A sum of squares for a compass model in a field on an open chain of three sites

Each site has a spin ½ with Pauli matrices X, Y, Z, and a string is a product of these. Enclose the lowest eigenvalue E₀ of
  (a) H = 3Z₁Z₂ + 3X₂X₃ − X₁ − X₂ − X₃ − Z₁ − 2Z₂ − Z₃
  (b) H = 4X₁X₂ + 4Z₂Z₃ − X₁ − X₂ − X₃ − 2Z₁ − 2Z₂ − 2Z₃

Bounds are rounded outwards (lower ones down, upper ones up). Unless stated otherwise, percentages come from the rounded numbers as printed.

(a) Giving each term its own lowest eigenvalue, E₀ ≥ −13. The aim is to write the energy as a constant plus squares A†A, whose means cannot be negative. In A†A, two strings with real coefficients leave a cross term only if they commute, and a relative factor i reverses that. Take
  A₁ = 12 + 6Z₁Z₂ + 6X₂X₃ − 2X₃ − 3Z₂ − 2Z₃ − iY₁ − 2iY₁Z₂
    A₁†A₁ = 238 + 144Z₁Z₂ + 144X₂X₃ − 48X₃ − 68Z₂ − 48Z₃ − 24Z₁Z₂X₃ − 36Z₁ − 24Z₁Z₂Z₃ − 12X₁Z₂ − 24X₁ − 24X₂ − 24Y₁Y₂X₃ + 12Z₂X₃ + 12Z₂Z₃
  A₂ = 2Z₁Z₂ − 2X₂X₃ + 2X₃ − Z₂ + 2Z₃ + iY₁ − 2iY₁Z₂
    A₂†A₂ = 22 + 8Z₁Z₂X₃ − 4Z₁ + 8Z₁Z₂Z₃ + 4X₁Z₂ − 8X₁ − 8X₂ + 8Y₁Y₂X₃ − 4Z₂X₃ − 4Z₂Z₃ − 4Z₂
Let W = A₁†A₁ + 3A₂†A₂, and compare it with the energy term by term:
operator | coefficient in W | in 48H
Z₁Z₂ | 144 | 144
X₂X₃ | 144 | 144
X₁ | −24 + 3·(−8) = −48 | −48
X₂ | −24 + 3·(−8) = −48 | −48
X₃ | −48 | −48
Z₁ | −36 + 3·(−4) = −48 | −48
Z₂ | −68 + 3·(−4) = −80 | −96
Z₃ | −48 | −48
Z₁Z₂X₃ | −24 + 3·8 = 0 | 0
Z₁Z₂Z₃ | −24 + 3·8 = 0 | 0
X₁Z₂ | −12 + 3·4 = 0 | 0
Y₁Y₂X₃ | −24 + 3·8 = 0 | 0
Z₂X₃ | 12 + 3·(−4) = 0 | 0
Z₂Z₃ | 12 + 3·(−4) = 0 | 0
1 | 238 + 3·22 = 304 | 0
So 48H = W − 304 − 16Z₂. As ⟨W⟩ ≥ 0 and no string's mean exceeds 1 in size, E₀ ≥ (−304 − 16)/48 = −20/3 ≥ −6.6667.

For an upper bound, take the state (unnormalized, with Z = 1 on ↑):
  |↑↑↑⟩ − |↑↓↓⟩ + 4|↓↑↑⟩ + |↓↑↓⟩ − |↓↓↓⟩ on sites 1, 2 and 3, with ⟨X₁⟩ = 1/2, ⟨Z₁⟩ = ⟨Z₁Z₂⟩ = −4/5, ⟨X₂⟩ = −1/10, ⟨Z₂⟩ = 4/5, ⟨X₃⟩ = 2/5, ⟨Z₃⟩ = 7/10, ⟨X₂X₃⟩ = −1/2
This gives ⟨H⟩ = 3·(−4/5) + 3·(−1/2) − 1/2 + 1/10 − 2/5 + 4/5 − 2·(4/5) − 7/10 = −31/5 = −6.2.

Hence −6.6667 ≤ E₀ ≤ −6.2, a gap of 7.5% of the trial energy's depth below the spectrum's mean (at 0). Numerically (uncertified) E₀ ≈ −6.2511, so the lower bound has 89% of the slack. Of the unrounded lower bound's slack in the ground state, in shares rounded to add up, the squares in turn hold 26%, 62%, and the leftover terms 12%.

(b) Term by term, E₀ ≥ −17. Take
  A₁ = 3 + 8X₁X₂ − X₁ − 2X₂ + 3Z₁ + 7iY₁X₂ + 2iZ₂Y₃
    A₁†A₁ = 140 + 94X₁X₂ − 38X₁ − 28X₂ − 94Z₁ + 32X₁Y₂Y₃ + 2Z₁X₂ − 8Y₂Y₃
  A₂ = 2 − X₁X₂ + 3Z₂Z₃ − 10Z₂ − 9Z₃ + iY₂ + 3iY₃ − 5iX₁Y₂ + iZ₂Y₃
    A₂†A₂ = 231 + 96X₁X₂ + 192Z₂Z₃ − 98Z₂ − 96Z₃ − 12X₁X₂Z₃ + 2X₁Z₂ − 32X₁Y₂Y₃ + 6X₂Z₃ − 48X₃ − 20X₂ + 6Y₂Y₃ − 10X₁
Let W = A₁†A₁ + A₂†A₂:
operator | in W | in 48H
X₁X₂ | 94 + 96 = 190 | 192
Z₂Z₃ | 192 | 192
X₁ | −38 − 10 = −48 | −48
X₂ | −28 − 20 = −48 | −48
X₃ | −48 | −48
Z₁ | −94 | −96
Z₂ | −98 | −96
Z₃ | −96 | −96
X₁Y₂Y₃ | 32 − 32 = 0 | 0
Z₁X₂ | 2 | 0
Y₂Y₃ | −8 + 6 = −2 | 0
X₁X₂Z₃ | −12 | 0
X₁Z₂ | 2 | 0
X₂Z₃ | 6 | 0
1 | 140 + 231 = 371 | 0
So 48H = W − 371 + 2X₁X₂ − 2Z₁ + 2Z₂ − 2Z₁X₂ + 2Y₂Y₃ + 12X₁X₂Z₃ − 2X₁Z₂ − 6X₂Z₃. Thus E₀ ≥ (−371 − 2 − 2 − 2 − 2 − 2 − 12 − 2 − 6)/48 = −401/48 ≥ −8.3542.

For an upper bound, take the state:
  |↑↑↑⟩ + 7|↑↓↑⟩ + |↑↓↓⟩ − 3|↓↑↑⟩ − |↓↑↓⟩ on sites 1, 2 and 3, with ⟨X₁⟩ = −6/61, ⟨Z₁⟩ = 41/61, ⟨X₂⟩ = 14/61, ⟨Z₂⟩ = ⟨Z₂Z₃⟩ = −39/61, ⟨X₃⟩ = 20/61, ⟨Z₃⟩ = 57/61, ⟨X₁X₂⟩ = −44/61
This gives ⟨H⟩ = 4·(−44/61) + 4·(−39/61) + 6/61 − 14/61 − 20/61 − 2·(41/61) − 2·(−39/61) − 2·(57/61) = −478/61 ≤ −7.8360.

Hence −8.3542 ≤ E₀ ≤ −7.8360, a gap of 6.6% of the trial energy's depth below the spectrum's mean (at 0). Numerically E₀ ≈ −7.8683, so the lower bound has 94% of the slack. The squares hold 7%, 17%, and the leftover terms 76%.